Two qubits, and two modes with transverse and longitudinal coupling

With Pauli matrices X, Y, Z and untruncated oscillators a and b, in units of a's quantum,
H = 0.25Z₁ + 0.5Z₂ + a†a + 0.5b†b + (0.4X₁ + 0.2X₂)(a + a†) + 0.6(Z₁ + Z₂)(b + b†).
Bound the ground energy E from below, by sums of squares and by constraints on the ground state's moments.

Bounds are rounded outwards (lower ones down, upper ones up). Gaps and percentages come from the printed numbers, unless stated otherwise.

H is real and commutes with Z₁Z₂(−1)^(a†a). A Ritz state with up to 25 quanta gives E ≤ −3.65881214, which is S ≈ 2.91 below the uncoupled level at −0.750. Dropping the squares A†A with A = 0.4X₁ + 0.2X₂ + a and 0.5A†A with A = 1.2(Z₁ + Z₂) + b leaves −1.64 + 0.25Z₁ + 0.5Z₂ − 0.16X₁X₂ − 1.44Z₁Z₂, so E ≥ −3.8469, a gap of 0.065 S.

Any other squares A†A may be dropped too, if what remains acts on the qubits alone. Letting A combine a, a†, b, b† and qubit operators of the same symmetry gives −3.6777, closing 90% of that gap. Further terms in A, the best pair first, with the runners-up in brackets:
iY₁b and iY₁b†: −3.6650, 97% closed (in their place, the pair with iY₁a would reach about −3.6650 and that with X₁b −3.6653).
X₁b and X₁b†: −3.65899, 99.9% closed (in their place, the pair with X₁Z₂b would reach about −3.65916 and that with X₂b −3.66275).

Pruned and rounded, such a certificate is H = R + Σ Qᵢⱼvᵢ†vⱼ, with Q positive semidefinite and given by its lower triangle:
v = (X₁, iY₁, X₂, X₁Z₂, iY₁Z₂, iZ₁Y₂, a, a†, iY₁b, iY₁b†),
Q = [0.862; −0.29, 1.049; 0.215, −0.567, 0.315; −0.09, 0.453, −0.237, 0.219; −0.8, 0.316, −0.211, 0.141, 0.825; 0.212, −0.587, 0.323, −0.25, −0.214, 0.335; 0.298, −0.147, 0.117, 0.066, −0.108, 0.087, 0.972; 0.102, −0.147, 0.083, −0.066, −0.108, 0.087, 0, 0.028; −0.578, −0.03, −0.018, −0.007, 0.587, −0.017, −0.003, −0.05, 0.496; −0.022, 0.03, −0.018, 0.007, 0.013, −0.017, −0.05, −0.003, 0, 0.004].
Expanding reproduces H's terms with oscillators, for example:
X₁a: 0.298 + 0.102 = 0.4
X₂a: 0.117 + 0.083 = 0.2
Z₁b: 0.578 + 0.022 = 0.6
Z₂b: 0.587 + 0.013 = 0.6
a†a: 0.972 + 0.028 = 1
b†b: 0.496 + 0.004 = 0.5
b: −0.03 + 0.03 = 0
iY₁a: 0.147 − 0.147 = 0
X₁Z₂a: 0.066 − 0.066 = 0
iY₁Z₂a: 0.108 − 0.108 = 0
What remains is R = −3.637 − 0.048(Z₁ − Z₂) − 0.002(X₁X₂ + Y₁Y₂) − 0.048Z₁Z₂, whose lowest eigenvalue gives E ≥ −3.686. This short version closes 86% of the first gap.

Allowing every A that is linear in the oscillators is the same as minimizing ⟨H⟩ over moments of degree 2 with all ⟨A†A⟩ ≥ 0, and gives −3.658823. An eigenstate also has ⟨[H, O]⟩ = 0, which that optimum violates. Of the most violated cases, these four gain most, with shares from unrounded bounds:
[H, Y₁Y₂b] = −0.6i(X₁Y₂ + Y₁X₂) − 0.5iX₁Y₂b − iY₁X₂b − 0.5Y₁Y₂b + 0.4i(Y₁Z₂ab + Y₁Z₂a†b) + 0.8i(Z₁Y₂ab + Z₁Y₂a†b) − 1.2i(X₁Y₂b² + X₁Y₂b†b + Y₁X₂b² + Y₁X₂b†b) has the mean −0.0020. Imposed alone, it closes 2.4% of what is left.
[H, X₁X₂b] = 0.6i(X₁Y₂ + Y₁X₂) − 0.5X₁X₂b + iX₁Y₂b + 0.5iY₁X₂b + 1.2i(X₁Y₂b² + X₁Y₂b†b + Y₁X₂b² + Y₁X₂b†b) has the mean 0.0019. Imposed alone, it closes 2.2% of what is left.
[H, Z₁b] = −0.6 − 0.6Z₁Z₂ − 0.5Z₁b − 0.8i(Y₁ab + Y₁a†b) has the mean −2.5e-4. Imposed alone, it closes 1.0% of what is left.
[H, Z₁Z₂b] = −0.6(Z₁ + Z₂) − 0.5Z₁Z₂b − 0.8i(Y₁Z₂ab + Y₁Z₂a†b) − 0.4i(Z₁Y₂ab + Z₁Y₂a†b) has the mean 2.3e-4. Imposed alone, it closes under 1% of what is left.
A ground state has ⟨O†[H, O]⟩ ≥ 0 as well, since O cannot lower its energy. The cases that limit the fourth moments are
O = a²: ⟨0.8X₁a†²a + 0.4X₂a†²a + 2a†²a²⟩ ≤ 0.
O = ab: ⟨0.6(Z₁a†b†a + Z₂a†b†a) + 0.4X₁a†b†b + 0.2X₂a†b†b + 1.5a†b†ab⟩ ≤ 0.
O = b²: ⟨1.2(Z₁b†²b + Z₂b†²b) + b†²b²⟩ ≤ 0.

In the table O runs over the products whose commutator fits the degree, and ⟨Oᵢ†[H, Oⱼ]⟩ is a positive matrix.
constraints | moments | lower bound | gap/S | time
degree 2: squares | 65 | −3.658823 | 3.7e-6 | 30 ms
and [H, O] | 65 | −3.6588175 | 1.8e-6 | 30 ms
and O†[H, O] | 65 | −3.6588175 | 1.8e-6 | 60 ms
degree 4: squares alone | 291 | −3.658823 | 3.7e-6 | 0.3 s
and O†[H, O] for O = a², ab, b² | 291 | −3.65881266 | 1.8e-7 | 0.3 s
and [H, O] | 291 | −3.65881245 | 1.1e-7 | 0.4 s
and O†[H, O] | 291 | −3.65881215* | 3.4e-9 | 1 s
*Proved, but the solver was too inaccurate to tell whether these constraints give more.
Squares of degree 4 alone gain nothing, as their quartic terms cannot cancel. The solver's residuals are bounded with the ground state's ‖aᵏψ‖ ≤ 0.6ᵏ and ‖bᵏψ‖ ≤ 2.4ᵏ, which follow from taking those powers for O. Maximizing ⟨H⟩ under the last row's constraints gives E ≤ −2.16 with no trial state.

With ⟨H⟩ held below the Ritz bound, the sixth row encloses these moments of the equal mixture of ground states:
moment | first row's optimum (uncertified) | proved
⟨Z₁⟩ | −0.993 | [−0.9930, −0.9929]
⟨Z₂⟩ | −0.998 | [−0.9985, −0.9984]
⟨X₁a⟩ | −0.060 | [−0.0602, −0.0601]
⟨X₂a⟩ | −0.029 | [−0.0286, −0.0285]
⟨Z₁b⟩ | −2.374 | [−2.3742, −2.3741]
⟨Z₂b⟩ | −2.386 | [−2.3863, −2.3862]
⟨a²⟩ | 0.030 | [0.0297, 0.0298]
⟨a†a⟩ | 0.005 | [0.0051, 0.0052]
⟨b†b⟩ | 5.711 | [5.7108, 5.7109]